An interlayer exciton in a magnetic field

The carriers' planes are d = 5 apart, so v = 1/√(r² + 25). In excitonic units the relative motion in the continuum plane has H = −½∇² + V, with V = −v + 0.0003125r² for equal masses and zero pseudomomentum in a field B = 0.05. Enclose E, the lowest level with angular momentum m = 2.

Bounds are rounded outwards (lower ones down, upper ones up), and coefficients so as to lower each tangent and raise the parabola. Gaps and percentages come from the printed numbers.

On radial functions, with measure r dr, H = −½(d²/dr² + (1/r)d/dr) + 2/r² + V. Near 0, v ≈ 0.2 − 0.004r², and far out v ≈ 1/r − 12.5/r³. Since V ≥ −1/r, the Coulomb level with no nodes, n = 5/2, gives E ≥ −1²/(2·2.5²) = −2/25. V is convex in 1/r, so it lies above its tangent at r = 7.4, 0.0162 − 0.8222/r. Hence E ≥ 0.0162 − 0.8222²/(2·2.5²) ≥ −0.0379. V is concave in r², so it lies below the parabola −0.138 + 0.0008205r² that touches at r = 8.6. Its frequency is ω = √0.001641, so E ≤ −0.138 + 3ω ≤ −0.0164.

The positive function ψ = r² (r + 18)^(17.64) exp(−1.012r) has
  Hψ/ψ = V − 0.512072 + 0.08/r + 20.30168/(r + 18) − 146.7648/(r + 18)².
Interval arithmetic shows that this exceeds −0.0247 everywhere, so by Barta's theorem E does too.
Some values, each from the unrounded v:
r | r·v | V | tangent | parabola | Hψ/ψ
0.2 | 0.0400 | −0.200 | −4.09 | −0.138 | 0.361
0.8 | 0.158 | −0.197 | −1.01 | −0.137 | 0.0553
2 | 0.371 | −0.184 | −0.395 | −0.135 | −0.00835
4 | 0.625 | −0.151 | −0.189 | −0.125 | −0.0237
6 | 0.768 | −0.117 | −0.121 | −0.108 | −0.0244
8 | 0.848 | −0.0860 | −0.0866 | −0.0855 | −0.0243
10 | 0.894 | −0.0582 | −0.0660 | −0.0560 | −0.0244
20 | 0.970 | 0.0765 | −0.0249 | 0.190 | 0.00104
40 | 0.992 | 0.475 | −0.00436 | 1.17 | 0.272

Temple's E ≥ ⟨H⟩ − variance/(ρ − ⟨H⟩) needs a floor ρ under all but one level of m = 2. The tangent at r = 9.5, with n = 7/2, gives 0.0644 − 1.229²/(2·3.5²) ≥ 0.0027. Counting nodes in a staircase below V gives ρ = 0.0384. The trial φ = r² (1 + 0.43r)exp(−0.43r) has Hφ = r² (0.5547 − 0.0397535r)exp(−0.43r) + Vφ, so ⟨H⟩ ≈ 0.05547 − 0.10493 + 0.02738 = −0.02208, the first term being kinetic, with variance 2.50e-4. Subtracting 2.50e-4/0.0605 gives E ≥ −0.0263.

Lehmann's and Ritz's bounds from r² (1 + αr)exp(−αr), with a geometric sequence of α chosen afresh in each row. The moments (uncertified) are Ritz's, and the variance is that of the mixture with the highest Temple bound. Gaps are relative to the last ⟨v⟩.
functions | first α | ratio | ⟨r⟩ | ⟨v⟩ | variance | lower | upper | gap/⟨v⟩ | seconds, given the α
1 | 0.43 | – | 8.77 | 0.105 | 2.5e-4 | −0.0263 | −0.0220 | 0.040 | 0.004
2 | 0.54 | 1.2 | 8.23 | 0.108 | 7.5e-5 | −0.02461 | −0.02364 | 0.0091 | 0.005
3 | 0.39 | 1.2 | 8.34 | 0.107 | 1.9e-5 | −0.02407 | −0.02386 | 0.0020 | 0.006
5 | 0.4 | 1.3 | 8.32 | 0.107 | 2.6e-6 | −0.023955 | −0.023917 | 3.6e-4 | 0.008
8 | 0.3 | 1.2 | 8.32 | 0.107 | 6.4e-8 | −0.02392647 | −0.02392564 | 7.8e-6 | 0.01
12 | 0.2 | 1.2 | 8.32 | 0.107 | 1.6e-8 | −0.02392593 | −0.02392573 | 1.9e-6 | 0.01
17 | 0.1 | 1.2 | 8.32 | 0.107 | 4.1e-10 | −0.0239257631 | −0.0239257568 | 5.9e-8 | 0.02

So −0.0239257631 ≤ E ≤ −0.0239257568. Half of the variance comes from r < 9.0 with one function, and from r < 26 with 17. Relative to ⟨v⟩, the earlier lower bounds fall short of the best upper one by 52% (Coulomb), 13% (tangent) and 0.72% (Barta).

Varying B:
B | tangent | parabola | lower | upper
0.0175 | −0.0557 | −0.0407 | −0.04923 | −0.04921
0.035 | −0.04744 | −0.0294 | −0.03724 | −0.03723
0.05 | −0.0379 | −0.0164 | −0.02393 | −0.02392
0.07 | −0.0229 | 0.0035 | −0.00355 | −0.00354
0.14 | 0.0421 | 0.0852 | 0.07988 | 0.07989